From density inequalities to an energy bound: W¹⁸⁺

The tungsten ion W¹⁸⁺ has 56 electrons and a fixed nucleus, with H = Σᵢ(−½∇ᵢ² − 74/rᵢ) + W (continuum, nonrelativistic, atomic units), where W sums 1/rᵢⱼ over 1540 pairs. A state with density ρ has kinetic energy T ≥ K∫ρ^(5/3) with K = 2.235 (Lieb–Thirring, with Frank, Hundertmark, Jex and Nam's constant), and ⟨W⟩ ≥ D(ρ) − C∫ρ^(4/3) with C = 1.68 (Lieb–Oxford), where D is the Hartree energy. Use them to bound W¹⁸⁺'s lowest energy E.

Bounds are rounded outwards (lower ones down, upper ones up). Gaps and percentages come from the printed numbers.

The Hartree–Fock determinant [Kr] 4d¹⁰ 4f¹⁰ ⁵I gives E ≤ −15169. It has T = 15170 against K∫ρ^(5/3) = 11231, and a repulsion 289 below its Hartree energy against the allowance C∫ρ^(4/3) = 628 (ρ spherically averaged). So Lieb–Thirring gives away 3939, or 26% of T, and Lieb–Oxford 339.

Without W, Lieb–Thirring gives E ≥ −1.471 × 74² × 56^(1/3) ≥ −30819, where the exact shells give −74²(2/2 + 8/8 + 18/18 + 28/32) ≥ −21220. To keep W, use D(ρ) ≥ ∫Vρ − D(σ), which drops D(ρ − σ) ≥ 0. Here σ is a sum of Gaussians of charges q and radii a, with the potential V = Σq erf(r/a)/r. Then E ≥ 56μ − D(σ) + ∫min[Kρ^(5/3) − Cρ^(4/3) − (74/r − V + μ)ρ], minimized over ρ at each point. With (q, a) = (1, 0.0074), (5.6, 0.035), (18.3, 0.11), (31.1, 0.32) and μ = −22, E ≥ −23408. That is still 2188 below the bare shells.

Instead, apply Lieb–Thirring only to a share ε of T, just to tame the concave term, and keep the rest exact. As f(ρ) = εKρ^(5/3) − Cρ^(4/3) ≥ −C²ρ/(4εK), that costs about εT + 56C²/(4εK) = 15170ε + 17.7/ε, which suggests ε ≈ 0.034. The full bound is best at ε = 0.033, which leaves 56 electrons in h = −0.4835∇² − 74/r + V − C²/(0.132K), a shift of about 9.57. Then (q, a) = (1.3, 0.012), (5.1, 0.046), (16, 0.13), (33.4, 0.4) gives D(σ) ≤ 5218.34 (the unrounded sum of self-energies near 56.2, 226, 786, 1113 and cross terms near 157, 180, 122, 668, 477, 1434) and, per electron, the lower bounds 1s² −2421.03, 2s² −415.29, 2p⁶ −398.16, 3s² −112.99, 3p⁶ −105.22, 3d¹⁰ −90.87, 4s² −41.26, 4p⁶ −38.07, 4d¹⁰ −32.29, 4f¹⁰ −24.80, so E ≥ −10709.44 − 5218.34 ≥ −15928.

A better line under f is a tangent to its convex envelope g, taken at the local value of σ: f(ρ) ≥ g(σ) + g′(σ)(ρ − σ). For ε = 0.047, g = f above ρ = (C/(2εK))³ = 511, where the determinant has about 14 electrons. Now h = −0.4765∇² − 74/r + V + g′(σ), with (q, a) = (0.17, 0.0061), (1.2, 0.014), (5.2, 0.049), (15.9, 0.13), (33.4, 0.4). The tables give its terms at a few radii (adding V's parts as rounded), and then its filled levels beside the unscreened ones.

r | σ | V | g′(σ)
0.01 | 65300 | 17 + 83 + 118 + 138 + 94 = 450 | 194
0.02 | 18300 | 8 + 57 + 113 + 137 + 94 = 409 | 62.5
0.05 | 4020 | 3 + 24 + 89 + 131 + 94 = 341 | 8.65
0.1 | 931 | 2 + 12 + 52 + 115 + 92 = 273 | −5.18
0.2 | 195 | 0.8 + 6.0 + 26.0 + 77.1 + 86.9 = 196.8 | −6.72
0.5 | 19.6 | 0.3 + 2.4 + 10.4 + 31.8 + 61.6 = 106.5 | −6.72
1 | 0.181 | 0.2 + 1.2 + 5.2 + 15.9 + 33.4 = 55.9 | −6.72

subshell | electrons | −74²/(1.906n²) | determinant's orbital energy | level ≥
1s | 2 | −2873 | −2379 | −2339.25
2s | 2 | −718 | −410 | −406.05
2p | 6 | −718 | −393 | −391.59
3s | 2 | −319 | −108 | −109.83
3p | 6 | −319 | −100 | −102.88
3d | 10 | −319 | −85.6 | −89.58
4s | 2 | −180 | −34.8 | −38.50
4p | 6 | −180 | −31.4 | −35.50
4d | 10 | −180 | −25.3 | −29.91
4f | 10 | −180 | −17.4 | −22.43

With D(σ) ≤ 5224.63 (the unrounded sum of self-energies near 1.89, 41.0, 220, 776, 1113 and cross terms near 15.1, 20.2, 23.4, 16.0, 138, 165, 113, 672, 486, 1425) and ∫[σg′(σ) − g(σ)] ≤ 183.64, E ≥ −10386.28 − 5224.63 − 183.64 ≥ −15795. Other shares, with σ refitted, give:

ε | constant shift: E ≥ | tangent: E ≥ | gain
0.01 | −16803 | −16801 | 2
0.02 | −16072 | −16046 | 26
0.09 | −16553 | −15903 | 650
0.2 | −18694 | −16378 | 2316

Evaluating each step in the determinant splits the gap (uncertified):

step | constant, ε = 0.033 | tangent, ε = 0.047
Lieb–Oxford | 339 | 339
Lieb–Thirring on εT | 130 | 185
replacing f by a line | 278 | 92
D(ρ − σ) | 1 | 1
the rest (orbital relaxation, mesh and rounding) | 11 | 9

The pointwise, constant and tangent bounds miss the determinant by 54%, 5.0% and 4.1% of its energy. In the last, Lieb–Oxford causes 54% of the gap. The bound −15795 closes 90% of the bare shells' gap. Onsager's smearing, which needs no share of T, gives the best bound, E ≥ −15444. The pointwise, constant and tangent bounds took 0.5, 1 and 6 seconds, but the constant one started from the σ of Onsager's bound, which took 4.